A particle in a polyiamond of 31 triangles

·· ·· ·· ·· ·· ·· ▲A ·· ·· ··
·· ▲B ▼C ▲D ▼E ▲F ▼G ▲H ▼I ··
▲J ▼K ▲L ▼M ▲N ▼O ▲P ▼Q ▲R ▼S
▼T ▲U ▼V ▲W ▼X ▲Y ▼Z ·· ·· ··
·· ·· ▲a ▼b ▲c ▼d ▲e ·· ·· ··

These equilateral triangles of side 1 are joined along their common edges. Bound the lowest eigenvalue λ₁ of the continuum −∇² with hard walls. How much must be known about the higher levels?

Bounds are rounded outwards (lower ones down, upper ones up), and the tabulated levels μ are rounded down and Ritz values up. Gaps come from the printed bounds.

The area is 31√3/4, so Faber–Krahn gives λ₁ ≥ 1.353. Along the three lattice directions, chord lengths ℓ are at most (5, 5, 4) in N; (5, 4, 4) in W and X; (4, 4, 4) in Y. Each chord costs at least π²/ℓ², |∇ψ|² is 2/3 of the three squared derivatives' sum, and no triangle, listed or not, has a smaller Σ1/ℓ² than the first, so λ₁ ≥ (2π²/3)(1/25 + 1/25 + 1/16) ≥ 0.9376.

Crouzeix–Raviart functions are linear on each triangle and match only at edge midpoints. Their lowest level μ obeys μu = 16u − 4s, where s sums u over the other edges of an edge's two triangles. By Collatz–Wielandt, the largest s/u for any positive u on the 37 inner edges bounds μ from below:

edge | u | s | s/u ≤
AG | 24 | 49 + 37 = 86 | 3.584
BC | 18 | 28 + 36 = 64 | 3.556
BK | 28 | 18 + 27 + 56 = 101 | 3.608
CD | 36 | 18 + 42 + 69 = 129 | 3.584
DE | 42 | 36 + 69 + 45 = 150 | 3.572
DM | 69 | 36 + 42 + 79 + 92 = 249 | 3.609
EF | 45 | 42 + 49 + 71 = 162 | 3.600
FG | 49 | 24 + 45 + 71 + 37 = 177 | 3.613
FO | 71 | 45 + 49 + 91 + 72 = 257 | 3.620
GH | 37 | 24 + 49 + 21 + 38 = 132 | 3.568
HI | 21 | 37 + 38 = 75 | 3.572
HQ | 38 | 37 + 21 + 51 + 27 = 136 | 3.579
JK | 27 | 28 + 12 + 56 = 96 | 3.556
JT | 12 | 27 + 15 = 42 | 3.500
KL | 56 | 28 + 27 + 79 + 68 = 202 | 3.608
LM | 79 | 69 + 56 + 68 + 92 = 285 | 3.608
LV | 68 | 56 + 79 + 42 + 69 = 246 | 3.618
MN | 92 | 69 + 79 + 91 + 94 = 333 | 3.620
NO | 91 | 71 + 92 + 94 + 72 = 329 | 3.616
NX | 94 | 92 + 91 + 82 + 75 = 340 | 3.618
OP | 72 | 71 + 91 + 51 + 47 = 260 | 3.612
PQ | 51 | 38 + 72 + 47 + 27 = 184 | 3.608
PZ | 47 | 72 + 51 + 47 = 170 | 3.618
QR | 27 | 38 + 51 + 8 = 97 | 3.593
RS | 8 | 27 | 3.375
TU | 15 | 12 + 42 = 54 | 3.600
UV | 42 | 68 + 15 + 69 = 152 | 3.620
VW | 69 | 68 + 42 + 82 + 58 = 250 | 3.624
WX | 82 | 94 + 69 + 58 + 75 = 296 | 3.610
Wb | 58 | 69 + 82 + 25 + 31 = 207 | 3.569
XY | 75 | 94 + 82 + 47 + 48 = 271 | 3.614
YZ | 47 | 47 + 75 + 48 = 170 | 3.618
Yd | 48 | 75 + 47 + 28 + 21 = 171 | 3.563
ab | 25 | 58 + 31 = 89 | 3.560
bc | 31 | 58 + 25 + 28 = 111 | 3.581
cd | 28 | 48 + 31 + 21 = 100 | 3.572
de | 21 | 48 + 28 = 76 | 3.620

So μ ≥ 16 − 4×250/69 = 104/69, from VW. Liu's bound 1/λ₁ ≤ 1/μ + (0.1893h)² allows for what such functions miss on triangles of side h. With h = 1 it gives λ₁ ≥ 1.430. From above, take a continuous piecewise linear ψ with these values on the lattice with h = 1/2, where dots lie on the wall:

                             ·
                           ·   ·
         ·   ·   ·   ·   ·   2   ·   ·   ·
       ·   4   6   7   7   6   4   2   ·
     ·   5  10  12  13  11   8   4   ·   ·   ·
   ·   5  10  14  16  15  11   6   2   0   ·
 ·   3   7  12  15  16  13   7   ·   ·   ·
   ·   3   6  10  13  12   7   ·
     ·   ·   ·   7   9   6   ·
           ·   2   4   4   2   ·
         ·   ·   ·   ·   ·   ·   ·

With Σψ² = 3426 and Σψψ′ = 9119 over neighbouring pairs, λ₁ ≤ 32(10278 − 9119)/(10278 + 9119) ≤ 1.913. On finer meshes, the same two methods give:

h | edges | μ | lower | upper | gap/upper | time
1/2 | 167 | 1.706 | 1.680 | 1.904 | 12% | 10 ms
1/4 | 706 | 1.755 | 1.748 | 1.826 | 4.3% | 30 ms
1/8 | 2900 | 1.774 | 1.772 | 1.801 | 1.6% | 90 ms
1/16 | 11752 | 1.781 | 1.780 | 1.792 | 0.67% | 1.1 s (also bounding λ₂ to λ₅)

The finest mesh also proves λ₂ ≥ ρ = 3.82. For a normalized trial state u of energy Λ < ρ and a field σ with div σ = −Λu, let η² = ∫|σ − ∇u|². Lehmann–Goerisch gives 1/λ₁ ≤ 1/Λ + ρη²/(Λ²(ρ − Λ)).

degree | triangles | η² | lower | upper Λ | gap/upper | time
2 | 124 | 0.0184 | 1.765 | 1.800 | 1.9% | 30 ms
4 | 124 | 0.0044 | 1.7806 | 1.7889 | 0.46% | 40 ms
2 | 244, graded | 0.00272 | 1.7834 | 1.7886 | 0.29% | 40 ms
4 | 364, graded | 2.12×10⁻⁵ | 1.786117 | 1.7861575 | 0.0023% | 0.1 s

Keep degree 4 without grading, whose lowest Ritz values are 1.7889, 3.842, 4.517 and 6.513. With n states, ρ must bound level n + 1 and exceed the n-th of these.

n | source of ρ | ρ | λ₁ ≥ | gap/1.7889
1 | two equal discs (Krahn–Szegő) | 2.70 | 1.775 | 0.78%
1 | h = 1/2 | 3.47 | 1.7798 | 0.51%
1 | h = 1/4 | 3.71 | 1.7804 | 0.48%
1 | h = 1/16 | 3.82 | 1.7806 | 0.46%
2 | h = 1/16 | 4.50 | 1.7816 | 0.41%
4 | h = 1/16 | 8.18 | 1.7832 | 0.32%